The order of the low levels of Li₂⁴⁺ beside two charges −1 (centred triangle, R = 0.8 bohr)

Two electrons move in the continuum around fixed point charges: Li(2), X(1) and X(2) form an equilateral triangle, at a distance R from Li(1) at its centre, where R = 0.8. In atomic units Ĥ = h₁ + h₂ + 1/r₁₂, with h = −∇²/2 − 3/r_Li(1) − 3/r_Li(2) + 1/r_X(1) + 1/r_X(2). Energies omit the Coulomb energy among the centres, −2·3/0.8 + 9/0.8 − 2·3/1.386 + 1/1.386 ≈ 0.142. The point group is C2v, with Li(1) at (0, 0, −0.20), Li(2) at (0, 0, 0.60), X(1) at (0, 0.69, −0.60) and X(2) at (0, −0.69, −0.60). Levels are numbered 1¹A₁, 2¹A₁, … in each sector. How much of their order can be proved?

Bounds are rounded outwards (lower ones down, upper ones up). Gaps come from the printed numbers.

The states of h below −0.45 are counted by the eigenvalues above 1 of its Birman–Schwinger kernel. Expanding that in 2024 Sturmians, with a bound on the rest, shows that eigenvalue number 31 is at most 0.957, so there are only 30: 13×a₁ + 7×b₁ + 7×b₂ + 3×a₂. Gaussian orbitals |i⟩ approximate those, and 3×a₁ + 2×b₁ + 2×b₂ more allow for correlation. Bounds on their residuals prove h ≥ Σ eᵢ|i⟩⟨i| − 0.45(1 − P), where P projects on all 37. These are the main ones used below, with their radius about the centre of |charge|, their mean inverse distance from each kind of centre (which shows where they sit) and their e:

orbital | √⟨r²⟩ | ⟨1/r_Li(1)⟩ | ⟨1/r_Li(2)⟩ | ⟨1/r_X(1)⟩ | e
1a₁ | 0.652 | 1.97 | 2.65 | 0.88 | −7.284
2a₁ | 0.784 | 2.44 | 1.88 | 1.00 | −4.197
1b₁ | 1.32 | 0.93 | 1.04 | 0.67 | −2.267
1b₂ | 1.38 | 0.88 | 1.04 | 0.70 | −2.119
3a₁ | 1.9 | 0.64 | 0.92 | 0.52 | −1.878
4a₁ | 2.4 | 0.65 | 0.58 | 0.48 | −1.239

Without repulsion a configuration has its bare energy, the sum of its e. A state with an electron outside P is only known to lie above −7.284 − 0.45 = −7.734, a ceiling on every bound from these orbitals. Bazley's projection restores part of the repulsion: by Cauchy–Schwarz, 1/r₁₂ is at least the operator that is (Q r₁₂ Q)⁻¹ on a set Q of configurations and 0 elsewhere, so that replacement lowers every level. Here Q holds all 1369 products, and the true Ĥ in the same space gives upper bounds (28 s). Each gap is relative to the level's distance below the one-electron ion at −7.281.

level | leading configuration (uncertified) | its bare energy | lower | upper | gap
1¹A₁ | (1a₁)² 98% | −7.284 − 7.284 = −14.568 | −12.953 | −12.836 | 2.1%
1³A₁ | 1a₁ 2a₁ over 99% | −7.284 − 4.197 = −11.481 | −10.425 | −10.394 | 1.0%
2¹A₁ | 1a₁ 2a₁ 95% | −7.284 − 4.197 = −11.481 | −9.837 | −9.659 | 7.5%
1³B₁ | 1a₁ 1b₁ 96% | −7.284 − 2.267 = −9.551 | −8.725 | −8.699 | 1.8%
1¹B₁ | 1a₁ 1b₁ 92% | −7.284 − 2.267 = −9.551 | −8.635 | −8.579 | 4.3%
1³B₂ | 1a₁ 1b₂ 95% | −7.284 − 2.119 = −9.403 | −8.595 | −8.567 | 2.2%
2³A₁ | 1a₁ 3a₁ 96% | −7.284 − 1.878 = −9.162 | −8.536 | −8.519 | 1.4%
1¹B₂ | 1a₁ 1b₂ 90% | −7.284 − 2.119 = −9.403 | −8.513 | −8.461 | 4.4%
3¹A₁ | 1a₁ 3a₁ 90% | −7.284 − 1.878 = −9.162 | −8.465 | −8.420 | 4.0%
3³A₁ | 1a₁ 4a₁ 89% | −7.284 − 1.239 = −8.523 | −8.041 | −8.021 | 2.7%
4¹A₁ | 1a₁ 4a₁ 85% | −7.284 − 1.239 = −8.523 | −8.026 | −7.996 | 4.2%

The same calculation puts every other level at −7.872 or above, so exactly 6·1 + 5·3 = 21 states lie lower, counting each level's spin and spatial degeneracy. The proved order is 1¹A₁ < 1³A₁ < 2¹A₁ < 1³B₁ < {1¹B₁, 1³B₂} < 2³A₁ < {1¹B₂, 3¹A₁} < {3³A₁, 4¹A₁}, with overlapping enclosures in braces. Repulsion puts 2³A₁ below 1¹B₂, although 1a₁ 3a₁ starts 0.241 above 1a₁ 1b₂.

Separate Temple–Lehmann bounds with correlated Gaussians narrow 1¹A₁ to [−12.8447617, −12.8446961], 1³A₁ to [−10.398191, −10.397990] and 1³B₁ to [−8.705160, −8.704764].

Where one configuration makes up at least half of both a triplet and a singlet of the same symmetry, the best of these enclosures test Hund's rule. The means are those of the pure configuration in each spin:

configuration | levels | ⟨r₁₂⟩ | ⟨1/r₁₂⟩ | singlet − triplet | lower level
1a₁ 2a₁ | 1³A₁, 2¹A₁ | 1.04, 0.703 | 1.10, 1.96 | [0.560990, 0.739191] | triplet
1a₁ 1b₁ | 1³B₁, 1¹B₁ | 1.33, 1.21 | 0.895, 1.08 | [0.069764, 0.126160] | triplet
1a₁ 1b₂ | 1³B₂, 1¹B₂ | 1.35, 1.24 | 0.885, 1.06 | [0.054, 0.134] | triplet
1a₁ 3a₁ | 2³A₁, 3¹A₁ | 1.74, 1.72 | 0.674, 0.806 | [0.054, 0.116] | triplet
1a₁ 4a₁ | 3³A₁, 4¹A₁ | 2.20, 2.20 | 0.547, 0.585 | [−0.005, 0.045] | undecided